Lowest level of a quantum-well structure with 150 meV barriers

In this cross-section the outer rectangles reach to infinity. The inner columns are 6, 5 and 8 nm wide, and the inner rows, from the top, 8 and 6 nm high.

  1   [2]   3    4    5
  6   [7]   8   [9]  10
 11  [12] [13] [14] [15]
 16  [17]  18   19   20

Brackets mark the well material, with V = 0 and effective mass m = 0.067. Elsewhere V = 150 meV and m = 0.084. Bound the lowest level E of −∇·c∇ + V in the plane, where c = (38.1/m) meV·nm², and its binding energy below the continuum of the quantum wells. Then bound the probabilities of some well-occupied rectangles.

Bounds, including those on the binding energy and probabilities, are rounded outwards (lower ones down, upper ones up). Gaps, binding energies and the probabilities' ranges come from the printed bounds.

In meV and nm, c = 568.7 in the well and 453.6 outside. Motion along any one column or row costs at least that line's one-dimensional lowest level ε.

line | well widths | ε ≥
column 1, 6, 11, 16 | no well | 150
column 2, 7, 12, 17 | unbounded | 0
column 3, 8, 13, 18 | 6 nm | 50.7
column 4, 9, 14, 19 | 14 nm | 16.5
column 5, 10, 15, 20 | 6 nm | 50.7
row 1, 2, 3, 4, 5 | 6 nm | 50.7
row 6, 7, 8, 9, 10 | 6 nm and 8 nm | 35.8
row 11, 12, 13, 14, 15 | unbounded | 0
row 16, 17, 18, 19, 20 | 6 nm | 50.7

The outermost lines put the continuum's edge between 50.7143 and 50.7144. With ε as the potential along the other axis, and the smaller c throughout, the adiabatic bound is E ≥ 29.9 by columns and 24.7 by rows. Hard walls around an 8×14 nm rectangle give E ≤ 568.7×65π²/3136 ≤ 116.4, too high to show binding.

Hersch's method gives each shared border its own number p, and adds p∫ψ² over that border to the energy on one side and −p∫ψ² on the other, which changes nothing in total. Each rectangle then separates into intervals with these Robin coefficients at their ends (c∂ψ/∂n + pψ = 0), and E is at least the lowest rectangle's level. The table gives each interval's two coefficients and its ground state, with rounded constants and coordinates measured within the rectangle, and adds up the exact levels, each rounded down.

rectangle | x ends: ground state | y ends: ground state | level ≥
1 | (open, −214): exp(0.472x) | (−70, open): exp(−0.154y) | 150 − 101.0 − 10.9 = 38.1
2 | (214, 196): cos(0.295x − 0.91) | (−86, open): exp(−0.151y) | 49.4 − 13.1 = 36.3
3 | (−196, −152): cosh(0.477(5−x) − 0.87) | (−68, open): exp(−0.150y) | 150 − 103.1 − 10.2 = 36.7
4 | (152, 196): sin(0.248(8−x) + 0.52) | (−252, open): exp(−0.556y) | 150 + 27.8 − 140.1 = 37.7
5 | (−196, open): exp(−0.432x) | (−112, open): exp(−0.247y) | 150 − 84.7 − 27.7 = 37.6
6 | (open, −228): exp(0.503x) | (−20, 70): sin(0.0732(8−y) + 0.44) | 150 − 114.7 + 2.4 = 37.7
7 | (228, 118): cos(0.271x − 0.98) | (−60, 86): sinh(0.0957(8−y) + 0.75) | 41.8 − 5.3 = 36.5
8 | (−118, −158): cosh(0.407x − 0.76) | (−130, 68): cosh(0.288(8−y) + 0.58) | 150 − 75.2 − 37.8 = 37.0
9 | (158, 178): cos(0.228x − 0.88) | (−30, 252): sin(0.110(8−y) + 0.24) | 29.5 + 6.8 = 36.3
10 | (−178, open): exp(−0.392x) | (−140, 112): cosh(0.309(8−y) + 1.1) | 150 − 69.9 − 43.4 = 36.7
11 | (open, −234): exp(0.516x) | (30, 20): cos(0.132y − 0.47) | 150 − 120.8 + 7.8 = 37.0
12 | (234, −8): sin(0.180x + 0.41) | (60, 60): cos(0.178y − 0.53) | 18.4 + 18.0 = 36.4
13 | (8, −20): cosh(0.0699x + 0.20) | (176, 130): cos(0.263y − 0.87) | −2.8 + 39.4 = 36.6
14 | (20, 66): cos(0.127x − 0.27) | (232, 30): sin(0.219y + 0.49) | 9.1 + 27.2 = 36.3
15 | (−66, open): exp(−0.116x) | (222, 140): cos(0.279y − 0.95) | −7.7 + 44.2 = 36.5
16 | (open, −224): exp(0.494x) | (open, −30): exp(0.0661y) | 150 − 110.7 − 2.0 = 37.3
17 | (224, 128): cos(0.275x − 0.96) | (open, −60): exp(0.106y) | 42.9 − 6.4 = 36.5
18 | (−128, −14): cosh(0.314(5−x) − 0.099) | (open, −176): exp(0.388y) | 150 − 44.7 − 68.3 = 37.0
19 | (14, 40): cos(0.115x − 0.26) | (open, −232): exp(0.511y) | 150 + 5.9 − 118.7 = 37.2
20 | (−40, open): exp(−0.0882x) | (open, −222): exp(0.489y) | 150 − 3.6 − 108.7 = 37.7

Hence E ≥ 36.3, set by rectangles 2, 9 and 14. Subdividing tightens this. Each row below uses the optimal p on its grid for the lower bound, and Rayleigh–Ritz with piecewise biquadratic functions for the upper one. Those end in exponential tails.

parts per inner side | per open side | numbers p | lower | upper | gap/binding | time
1 | 1 | 31 | 36.58 | 41.82 | 41% | 10 ms
2 | 2 | 142 | 37.33 | 38.42 | 8.4% | 30 ms
4 | 4 | 604 | 37.65 | 37.80 | 1.2% | 70 ms
8 | 8 | 2488 | 37.746 | 37.782 | 0.28% | 0.3 s
16 | 17 | 10676 | 37.7716 | 37.7806 | 0.070% | 1.8 s

It binds by 12.9337 to 12.9428 meV (the table divides by the first), where the adiabatic bound allows 20.9 and the certificate 14.5.

Add a potential ±v where the ground state has probability P. As a trial state it gives E(±v) ≤ E ± vP, so with E ≤ 37.7806, Hersch's lower bounds on E(+v) and E(−v) confine P.

place | v | E(+v) ≥ | E(−v) ≥ | proved range of P | best trial state
14 | 2 | 38.2693 | 37.1929 | 24.4% to 29.4% | 27.0%
9 | 2 | 38.1534 | 37.3057 | 18.6% to 23.8% | 21.2%
13 | 2 | 38.0126 | 37.4684 | 11.6% to 15.7% | 13.6%
12 | 2 | 37.9426 | 37.5309 | 8.1% to 12.5% | 10.3%
the barrier | 5 | 38.2489 | 37.2271 | 9.3% to 11.1% | 10.2%